Positive kernels for the spin-½ chain with Heisenberg couplings 2/(r² + 1) and short-range Heisenberg bonds

Each site n ∈ ℤ has a spin Sₙ of length ½ (ħ = 1), and

H = Σₙ Σᵣ J(r) Sₙ·Sₙ₊ᵣ + Σₙ [0.5 Sₙ·Sₙ₊₁],

with J(r) = 2/(r² + 1) for every r ≥ 1. Bound the ground-state energy per site, e, with no cut-off on the range.

Bounds are rounded outwards (lower ones down, upper ones up), and each term of a lower bound, such as the self-energy, is rounded down. Gaps and percentages come from the printed numbers.

For a block of ℓ adjacent spins with total spin T, let Q(ℓ) = T² ≥ 0. Summed over positions, it holds each pair at distance r < ℓ with weight 2(ℓ − r), and each Sₙ² with weight ℓ. Since J = 1, 2/5, 1/5, 2/17, 1/13, 2/37, … is convex, the numbers a(ℓ) = [J(ℓ − 1) − 2J(ℓ) + J(ℓ + 1)]/2 are positive: a(4) = 23/1105, a(5) = 73/8177, a(6) ≈ 0.00441, a(7) ≈ 0.00241, …. Per site, the sum of a(ℓ)Q(ℓ) over ℓ ≥ 4 is ½G(0) Sₙ² + Σᵣ G(r) Sₙ·Sₙ₊ᵣ, where G equals J for r ≥ 3 and continues inwards along a straight line, G(2) = 24/85, G(1) = 31/85 and G(0) = 38/85. G is called a positive kernel because this operator is nonnegative. Odd blocks have half-integer spin and Q ≥ 3/4, so it is even at least (3/4)[a(5) + a(7) + …] ≥ 0.0099.

Taking that operator out of H leaves J − G = 54/85 at r = 1 and 2/17 at r = 2, the short-range terms, and the self-energy −(19/85) Sₙ² = −57/340. Apart from that constant, this is the sum of the translates of

K = (193/340) (S₁·S₂ + S₂·S₃) + (2/17) S₁·S₃,

and so at least K's lowest level per site. The sectors of K begin at −183/340 ≈ −0.53824 for total spin ½ (2 multiplets) and 213/680 ≈ 0.313 for 3/2 (1). So e ≥ −0.5383 − 0.1677 + 0.0099 = −0.6961.

A matrix-product state of bond dimension 24, with blocks of over 49 spins bounded piecewise by Cauchy–Schwarz, gives e ≤ −0.615. It has ⟨Q(4)⟩ = 0.76, ⟨Q(5)⟩ = 0.87, ⟨Q(6)⟩ = 0.83, ⟨Q(7)⟩ = 0.91 and ⟨Q(12)⟩ = 0.95. Its Σ a(ℓ)[⟨Q(ℓ)⟩ − min Q(ℓ)] over 4 ≤ ℓ ≤ 49 is 0.0239, which is 29% of the gap from −0.615 down to −0.6961.

Using only blocks with ℓ ≥ 6 gives G(0), …, G(4) ≈ 0.1913, 0.1684, 0.1455, 0.1227, 0.09979, so J − G ≈ 0.8316, 0.2545, 0.0773, 0.0179. Sharing each remaining term unevenly among its copies on five spins gives

K = 0.25 S₁·S₂ + 0.4158 S₂·S₃ + 0.4158 S₃·S₄ + 0.25 S₄·S₅ + 0.1 S₁·S₃ + 0.0545 S₂·S₄ + 0.1 S₃·S₅ + 0.03865 S₁·S₄ + 0.03865 S₂·S₅ + 0.0179 S₁·S₅.

The sectors of K begin at −0.5837 for total spin ½, −0.321 for 3/2 and 16813/40000 ≈ 0.420 for 5/2. So e ≥ −0.5837 − 0.0718 (self-energy) + 0.0032 (odd blocks) − 0.0001 (rounding of the couplings) = −0.6524.

Below, couplings that fit in a cluster are bounded by minimizing over density matrices with equal left and right marginals. The longer ones are each set to their least value, −0.75 J(r), or absorbed in a kernel that equals J at those distances. It is the straight line, or an optimized one that may hold any squares of weighted sums of 25 adjacent spins and reweight the odd blocks. A gap is the distance to −0.615 as a fraction of |e| ≈ 0.615.

spins | ΣJ beyond the cluster | bond by bond | gap | straight line | gap | optimized | gap | its time
3 | 0.75 | −1.216 | 98% | −0.696 | 13% | −0.694 | 13% | 0.1 s
4 | 0.55 | −1.166 | 90% | −0.696 | 13% | −0.694 | 13% | 0.1 s
5 | 0.44 | −0.967 | 57% | −0.6523 | 6.1% | −0.651 | 5.9% | 0.1 s
6 | 0.36 | −0.945 | 54% | −0.6523 | 6.1% | −0.651 | 5.9% | 0.1 s
7 | 0.30 | −0.860 | 40% | −0.637 | 3.6% | −0.636 | 3.4% | 0.4 s
8 | 0.26 | −0.848 | 38% | −0.637 | 3.6% | −0.636 | 3.4% | 0.2 s
9 | 0.23 | −0.802 | 30% | −0.630 | 2.4% | −0.629 | 2.3% | 0.6 s
10 | 0.21 | −0.795 | 29% | −0.630 | 2.4% | −0.629 | 2.3% | 5 s

Altogether −0.629 ≤ e ≤ −0.615. The lower bound comes from the table's optimized entry for ten spins, by a separate certificate that is not printed. On ten spins the optimized kernel leaves a gap of 0.014, 13 times smaller than the 0.180 from bounding far bonds one by one. The kernels there, and the uncertified means of Sₙ·Sₙ₊ᵣ, are:

r | J | straight-line G | optimized G | mean with the optimized G | in the trial state
0 | – | 0.054 | 0.062 | – | –
1 | 1.0 | 0.050 | 0.060 | −0.451 | −0.442
2 | 0.40 | 0.047 | 0.058 | 0.180 | 0.170
3 | 0.20 | 0.044 | 0.054 | −0.158 | −0.134
4 | 0.12 | 0.040 | 0.049 | 0.116 | 0.089
5 | 0.077 | 0.037 | 0.044 | −0.126 | −0.078
6 | 0.054 | 0.033 | 0.039 | 0.116 | 0.060
7 | 0.040 | 0.030 | 0.034 | −0.158 | −0.055
8 | 0.031 | 0.027 | 0.029 | 0.180 | 0.045
9 | 0.024 | 0.023 | 0.024 | −0.451 | −0.042